An exciton in one subband of a thick well in a magnetic field

The attraction v is the mean of 1/√(r² + z²) over a Gaussian separation z with standard deviation w = 2. In excitonic units the relative motion in the continuum plane has H = −½∇² + V, with V = −v + 0.0078125r² for equal masses and zero pseudomomentum in a field B = 0.25. Enclose E, the second level with angular momentum m = 2.

Bounds are rounded outwards (lower ones down, upper ones up), and coefficients so as to lower each tangent and raise the parabola. Gaps and percentages come from the printed numbers.

On radial functions, with measure r dr, H = −½(d²/dr² + (1/r)d/dr) + 2/r² + V. Near 0, v ≈ 0.3989 ln(4.239/r), and far out v ≈ 1/r − 2/r³. Since V ≥ −1/r, the Coulomb level with one node, n = 7/2, gives E ≥ −1²/(2·3.5²) = −2/49. V is convex in 1/r, so it lies above its tangent at r = 4.7, 0.495 − 2.448/r. Hence E ≥ 0.495 − 2.448²/(2·3.5²) ≥ 0.2503. V is concave in r², so it lies below the parabola −0.2321 + 0.009844r² that touches at r = 6. Its frequency is ω = √0.019688, so E ≤ −0.2321 + 5ω ≤ 0.4695.

Some values, each from the unrounded v:
r | r·v | V | tangent | parabola
0.2 | 0.244 | −1.22 | −11.7 | −0.232
0.5 | 0.433 | −0.864 | −4.40 | −0.230
1 | 0.614 | −0.606 | −1.95 | −0.222
3 | 0.870 | −0.220 | −0.321 | −0.144
4 | 0.913 | −0.103 | −0.117 | −0.0746
5 | 0.938 | 0.00763 | 0.00540 | 0.0140
8 | 0.972 | 0.378 | 0.189 | 0.398
10 | 0.982 | 0.683 | 0.250 | 0.752
30 | 0.998 | 7.00 | 0.413 | 8.63

Temple's E ≥ ⟨H⟩ − variance/(ρ − ⟨H⟩) needs a floor ρ under all but two levels of m = 2. The tangent at r = 5.5, with n = 9/2, gives 0.6932 − 3.461²/(2·4.5²) ≥ 0.3974, which is below E. Counting nodes in a staircase below V gives ρ = 0.68.

Lehmann's and Ritz's bounds from r² (1 + αr)exp(−αr), with a geometric sequence of α chosen afresh in each row. The moments (uncertified) are Ritz's, and the variance is that of the mixture with the highest Temple bound. Gaps are relative to the last ⟨v⟩.
functions | first α | ratio | ⟨r⟩ | ⟨v⟩ | variance | lower | upper | gap/⟨v⟩ | seconds, given the α
2 | 0.75 | 1.3 | 6.07 | 0.204 | 0.031 | 0.32 | 0.48 | 0.78 | 0.01
3 | 0.88 | 1.3 | 5.60 | 0.209 | 0.012 | 0.392 | 0.442 | 0.24 | 0.01
4 | 1 | 1.2 | 5.66 | 0.204 | 0.0046 | 0.414 | 0.434 | 0.097 | 0.01
6 | 0.6 | 1.2 | 5.52 | 0.206 | 0.0016 | 0.4223 | 0.4269 | 0.022 | 0.02
9 | 0.7 | 1.2 | 5.49 | 0.206 | 2.3e-4 | 0.42522 | 0.42571 | 0.0024 | 0.03
13 | 0.5 | 1.2 | 5.48 | 0.206 | 1.2e-5 | 0.425562 | 0.425606 | 2.1e-4 | 0.03
18 | 0.3 | 1.2 | 5.48 | 0.206 | 6.4e-6 | 0.425583 | 0.425603 | 9.7e-5 | 0.04

So 0.425583 ≤ E ≤ 0.425603. Half of the variance comes from r < 7.0 with two functions, and from r < 7.4 with 18. Relative to ⟨v⟩, the earlier lower bounds fall short of the best upper one by 226% (Coulomb) and 85% (tangent).

Some low levels:
m, level | tangent | parabola | lower | upper
0, 1 | −0.493 | −0.246 | −0.36335 | −0.36333
1, 1 | −0.106 | 0.0002 | −0.04527 | −0.04525
0, 2 | −0.106 | 0.1736 | 0.07880 | 0.07883
2, 1 | 0.09 | 0.1736 | 0.14857 | 0.14858
1, 2 | 0.09 | 0.3263 | 0.26257 | 0.26259
0, 3 | 0.09 | 0.4695 | 0.38029 | 0.38050
So 2p lies at least 0.124 below 2s.